Ground-state phase diagram of the Ising model on the stacked kagome lattice

The infinite stacked kagome lattice consists of the integer points (x, y, z) with x and y not both even, with metric R² = x² + xy + y² + z². Each site has a spin σ = ±1, and H = Σ J σᵢσⱼ − Σ h σᵢ, counting each pair once, with couplings labelled by symmetry class.

class | R² | example | pairs per site
1 | 1 | (1,0,0) to (0,1,0), Δz = 0 | 2
1′ | 1 | (1,0,0) to (1,0,1), Δz = ±1 | 1
2 | 2 | (0,1,0) to (1,0,1) | 4

Bound the ground-state energy per site, E₀, for all real J₁, J₁′, J₂ and h.

With spatial averages M = ⟨σ⟩ and C = ⟨σᵢσⱼ⟩, the energy per site is E = −hM + 2J₁C₁ + J₁′C₁′ + 4J₂C₂. An inequality that holds in every state of a small cluster can be averaged over all the cluster's symmetry images. That makes it a linear constraint on these moments in any configuration, periodic or not. Below, a, b, c, … are the values on a cluster's sites, in order, and brackets give the classes of their pairs. A star marks the image under reversal of all spins.

On the pair a (0,1,0), b (1,0,1) [in class 2], L₁ = ⟨(1−a)(1−b)⟩ = 1 − 2M + C₂ ≥ 0.
On (1,0,0), (1,0,1) [in class 1′], L₂ = ⟨(1−a)(1−b)⟩ = 1 − 2M + C₁′ ≥ 0.
On (1,0,0), (0,1,0) [in class 1], L₃ = ⟨(1−a)(1−b)⟩ = 1 − 2M + C₁ ≥ 0.
On the right triangle a (1,0,0), b (0,1,0), c (1,0,1) [ab in class 1; ac in 1′; bc in 2], ⟨(b+c−a)²⟩ = 3 − 2C₁ − 2C₁′ + 2C₂ ≥ 1, as the sum is odd, so L₄ = 1 − C₁ − C₁′ + C₂ ≥ 0.
On the sites of L₄, (a−b+c)² ≥ 1 gives L₅ = 1 − C₁ + C₁′ − C₂ ≥ 0.
On (1,0,0), (0,1,0), (1,1,1) [ab in 1; ac, bc in 2], (a+b−c)² ≥ 1 gives L₆ = 1 + C₁ − 2C₂ ≥ 0.
On the sites of L₆, (a+b+c)² ≥ 1 gives L₇ = 1 + C₁ + 2C₂ ≥ 0.
On (1,0,0), (0,1,0), (1,1,0) [all pairs in class 1], (a+b+c)² ≥ 1 gives L₈ = 1 + 3C₁ ≥ 0.
On a (1,0,0), b (0,1,0), c (1,1,0), d (1,0,1), e (0,1,1) [ab, ac, bc, de in 1; ad, be in 1′; ae, bd, cd, ce in 2], ⟨(a+b+c−d−e)²⟩ = 5 + 8C₁ − 4C₁′ − 8C₂ ≥ 1, so L₉ = 1 + 2C₁ − C₁′ − 2C₂ ≥ 0.
On a (1,0,0), b (0,1,0), c (1,1,0), d (1,0,1), e (0,1,1), f (1,1,1) [ab, ac, bc, de, df, ef in 1; ad, be, cf in 1′; ae, af, bd, bf, cd, ce in 2], ⟨(a+b+c+d+e+f−1)²⟩ = 7 − 12M + 12C₁ + 6C₁′ + 12C₂ ≥ 1, so L₁₀ = 1 − 2M + 2C₁ + C₁′ + 2C₂ ≥ 0.
On the sites of L₁₀, ⟨(a+b+c+d+e+f−3)²⟩ = 15 − 36M + 12C₁ + 6C₁′ + 12C₂ ≥ 1, so L₁₁ = 7 − 18M + 6C₁ + 3C₁′ + 6C₂ ≥ 0.

These and their starred images enclose a polytope with 13 vertices, listed here up to reversal. As E is linear, its least value at a vertex bounds E₀ from below.

vertex | k with Lₖ = 0 | M | C₁ | C₁′ | C₂ | E
I | 1, 2, 3, 4, 5, 6, 9 | 1 | 1 | 1 | 1 | 2J₁ + J₁′ + 4J₂ − h
II | 1, 3, 4, 7, 8, 9, 10, 11 | 1/3 | −1/3 | 1 | −1/3 | (3J₁′ − 2J₁ − 4J₂ − h)/3
III | 1, 2, 3, 11 | 2/3 | 1/3 | 1/3 | 1/3 | (2J₁ + J₁′ + 4J₂ − 2h)/3
IV | 1, 2, 10, 11 | 1/3 | 1/3 | −1/3 | −1/3 | (2J₁ − J₁′ − 4J₂ − h)/3
V | 2, 3, 6, 8, 9, 10, 11 | 1/3 | −1/3 | −1/3 | 1/3 | (4J₂ − 2J₁ − J₁′ − h)/3
VI | 1, 1*, 2, 2*, 4, 5, 7, 10, 10* | 0 | 1 | −1 | −1 | 2J₁ − J₁′ − 4J₂
VII | 7, 8, 10, 10* | 0 | −1/3 | 1/3 | −1/3 | (J₁′ − 2J₁ − 4J₂)/3
VIII | 2, 2*, 5, 6, 8, 10, 10* | 0 | −1/3 | −1 | 1/3 | (4J₂ − 2J₁ − 3J₁′)/3

Periodic structures realize these:
I: σ = +1 everywhere.
II: σ = −1 only where x ≡ 0 mod 2 (3-site cell).
III: σ = −1 only at (1,1,0), with periods (2,0,0), (0,2,0), (0,0,2) (6-site cell).
IV: σ = −1 only at (0,1,0), (1,1,0), with periods (2,0,0), (0,2,0), (0,0,2) (6-site cell).
V: σ = −1 only at (0,1,0), (1,0,1), with periods (2,0,0), (0,2,0), (0,0,2) (6-site cell).
VI: σ = −1 only where z ≡ 0 mod 2 (6-site cell).
VII: σ = −1 only at (0,1,0), (1,1,0), (0,1,1), with periods (2,0,0), (0,2,0), (0,0,2) (6-site cell).
VIII: σ = −1 only where y + z ≡ 0 mod 2 (6-site cell).

As all 13 are realized, the bound is always exact. A realized vertex is a ground state wherever no adjacent vertex (in brackets) is lower, for example:
VI: 2J₁′ + 8J₂ ≥ h (I), 2J₁′ + 8J₂ + h ≥ 0 (I*), 6J₁′ + 8J₂ ≥ 8J₁ + h (II), 6J₁′ + 8J₂ + h ≥ 8J₁ (II*), 2J₁′ + 8J₂ ≥ 4J₁ + h (IV), 2J₁′ + 8J₂ + h ≥ 4J₁ (IV*), J₁′ + 2J₂ ≥ 2J₁ (VII), 2J₂ ≥ J₁ (VIII).
VII: 2J₁′ ≥ h (II), 2J₁′ + h ≥ 0 (II*), 2J₁ ≥ J₁′ + 2J₂ (VI), 2J₂ ≥ J₁′ (VIII).
VIII: 8J₁ + 6J₁′ + 8J₂ ≥ 3h (I), 8J₁ + 6J₁′ + 8J₂ + 3h ≥ 0 (I*), 2J₁′ ≥ h (V), 2J₁′ + h ≥ 0 (V*), J₁ ≥ 2J₂ (VI), J₁′ ≥ 2J₂ (VII).

The last table starts from the box in which each moment has its own range, and admits the Lₖ by cluster size. It counts the region's vertices and those that a structure realizes. The searches whose results were kept took 0.02 s, with candidate clusters and inequalities already listed.

inequalities | vertices | realized | relative volume
none | 16 | 2 | 15.2
up to 2 sites | 9 | 3 | 3.80
up to 3 sites | 13 | 8 | 1.31
up to 5 sites | 11 | 8 | 1.13
up to 6 sites | 13 | 13 | 1.00